Confining the equilibrium size of ¹A₁ in two electrons on three charges 3/4 (isosceles triangle with apex angle 45°)

Two electrons move in the continuum around fixed point charges: X(1) and X(3) are each a distance R from X(2), at an angle of 45°. In atomic units Ĥ = h₁ + h₂ + 1/r₁₂ + C/R, with h = −∇²/2 − (3/4)/r_X(1) − (3/4)/r_X(2) − (3/4)/r_X(3). Here C/R is the centres' exact repulsion, so C is (9/16)/0.765 + 2·(9/16)/1 ≈ 1.860. The point group is C2v, with X(1) at (0, 0.38, −0.31)R, X(2) at (0, 0, 0.62)R and X(3) at (0, −0.38, −0.31)R. E(R) is the lowest level in ¹A₁ (totally symmetric). Where is its minimum, with the shape held fixed?

Bounds are rounded outwards (lower ones down, upper ones up), C is rounded down in the bound for small R, and each chord's constant term comes from its rounded slope. Gaps and percentages come from the printed numbers, and the gaps are rounded up.

At each size, h is replaced by certified lower bounds on its levels, and 1/r₁₂ by the smaller (Q r₁₂ Q)⁻¹ on a set Q of orbital pairs. That is Bazley's lower bound on E, and it also gives a ρ below the next level. A normalized ψ of K correlated Gaussians gives the upper bound λ, with residual r = (Ĥ − λ)ψ. For a shift c that makes Ĥ + c positive, (Ĥ − E)(Ĥ − ρ)/(Ĥ + c) ≥ 0. This weighted form of Temple's inequality puts E within the gap μ(ρ + c)/(ρ − λ) of λ, for a certified μ ≥ ⟨r|(Ĥ + c)⁻¹|r⟩, rounded up far enough to cover the rounding of λ. An uncertified scan with a small basis locates the well and guides the choice of sizes. At R = 1.86, where ρ = −0.482 and c = 2.881:

K | λ | weighted gap
8 | −0.9109 | 0.0101·2.399/0.4289 ≤ 0.0565
16 | −0.9145 | 0.00206·2.399/0.4325 ≤ 0.0115
32 | −0.91532 | 0.000328·2.399/0.43332 ≤ 0.00182
64 | −0.915443 | 3.65×10⁻⁵·2.399/0.433443 ≤ 0.000203
128 | −0.9154562 | 3.79×10⁻⁶·2.399/0.4334562 ≤ 0.0000210
256 | −0.91545748 | 5.01×10⁻⁷·2.399/0.43345748 ≤ 0.00000278

The well's lowest upper bound is U = −0.91545748, at R = 1.86. Other sizes, each with its own c, can do with fewer Gaussians where they lie well above that:

R | Bazley | ρ | K | λ | weighted gap | best lower bound L | seconds
0.9 | −0.6153 | 0.093 | 8 | −0.5831 | 0.0108·3.727/0.6761 ≤ 0.0596 | −0.6153 | 6.6
1.55 | −0.9220 | −0.397 | 64 | −0.900578 | 3.28×10⁻⁵·2.684/0.503578 ≤ 0.000175 | −0.900753 | 11
1.77 | −0.9340 | −0.460 | 128 | −0.9144869 | 4.06×10⁻⁶·2.47/0.4544869 ≤ 0.0000221 | −0.9145090 | 24
1.834 | −0.9347 | −0.476 | 256 | −0.91539316 | 6.00×10⁻⁷·2.41/0.43939316 ≤ 0.00000330 | −0.91539646 | 64
1.85 | −0.9345 | −0.479 | 256 | −0.91545204 | 5.78×10⁻⁷·2.396/0.43645204 ≤ 0.00000318 | −0.91545522 | 68
1.86 | −0.9345 | −0.482 | 256 | −0.91545748 | 5.01×10⁻⁷·2.399/0.43345748 ≤ 0.00000278 | −0.91546026 | 70
1.864 | −0.9343 | −0.483 | 256 | −0.91545305 | 5.55×10⁻⁷·2.4/0.43245305 ≤ 0.00000309 | −0.91545614 | 70
1.878 | −0.9343 | −0.485 | 256 | −0.91540871 | 5.36×10⁻⁷·2.385/0.43040871 ≤ 0.00000298 | −0.91541169 | 73
1.94 | −0.9334 | −0.497 | 128 | −0.9147067 | 4.38×10⁻⁶·2.325/0.4177067 ≤ 0.0000244 | −0.9147311 | 25
2.2 | −0.9206 | −0.533 | 64 | −0.904993 | 4.38×10⁻⁵·1.912/0.371993 ≤ 0.000226 | −0.905219 | 10
3.5 | −0.8161 | −0.603 | 8 | −0.8037 | 0.0112·1.436/0.2007 ≤ 0.0802 | −0.8161 | 6.7
7.5 | −0.6391 | −0.607 | 8 | −0.6324 | 0.00951·1.296/0.0254 ≤ 0.4853 | −0.6391 | 6.2
16 | −0.5870 | −0.582 | 8 | −0.5807 | no bound | −0.5870 | 6.3

Scaling lengths by R turns R²Ĥ into a kinetic energy plus R times a fixed potential, so R²E is concave and lies above its chords. Between sizes a and b, R²(E − U) is therefore at least its own chord less |U|(R − a)(b − R). Give each size with L > U the reach w = R√((L − U)/|U|), rounded down. By Cauchy–Schwarz, E stays above U between two sizes whose reaches add up to more than the step between them:

R | L − U | w | w + next w, against the step
0.9 | 0.30015748 | 0.515 | 0.711 > 0.65
1.55 | 0.01470448 | 0.196 | 0.2529 > 0.22
1.77 | 0.00094848 | 0.0569 | 0.0718 > 0.064
1.834 | 0.00006102 | 0.0149 | 0.0178 > 0.016
1.85 | 0.00000226 | 0.0029 | —
1.86 | −0.00000278 | no reach | —
1.864 | 0.00000134 | 0.00225 | 0.01545 > 0.014
1.878 | 0.00004579 | 0.0132 | 0.0678 > 0.062
1.94 | 0.00072638 | 0.0546 | 0.2866 > 0.26
2.2 | 0.01023848 | 0.232 | 1.382 > 1.3
3.5 | 0.09935748 | 1.15 | 5.27 > 4
7.5 | 0.27635748 | 4.12 | 13.7 > 8.5
16 | 0.32845748 | 9.58 | —

For small R, uniting the centres and dropping the electrons' repulsion (1s², charge 9/4) gives E ≥ −5.0625 + 1.8599/R, which is at least −0.42 up to R = 0.4. Its reach there is 0.294, and 0.809 > 0.5 joins it to R = 0.9. For large R, the lowest level of h is above −0.3905 at R = 16 and never falls on stretching (Lieb and Simon), so from there on E ≥ −0.7810 > U. Over all R, then, E is lowest between R = 1.85 and 1.864 (±0.38%). The chords there, rounded down to R²E ≥ 3.15330715 − 3.39808251R and 3.16728090 − 3.40559528R, keep E above −0.9154647 and −0.9154603, so that minimum is in [−0.9154647, −0.91545748]. The minimum is between 0.35295748 and 0.3529647 below separated centres with one 1s electron on a charge 3/4 and one 1s electron on another charge 3/4 (−9/32 − 9/32 = −0.5625), a depth known to ±0.0010%. Other ways of breaking up, or of changing shape, may lie lower. Bazley's bounds alone first exceed U at R = 0.9 and 3.5, going outwards.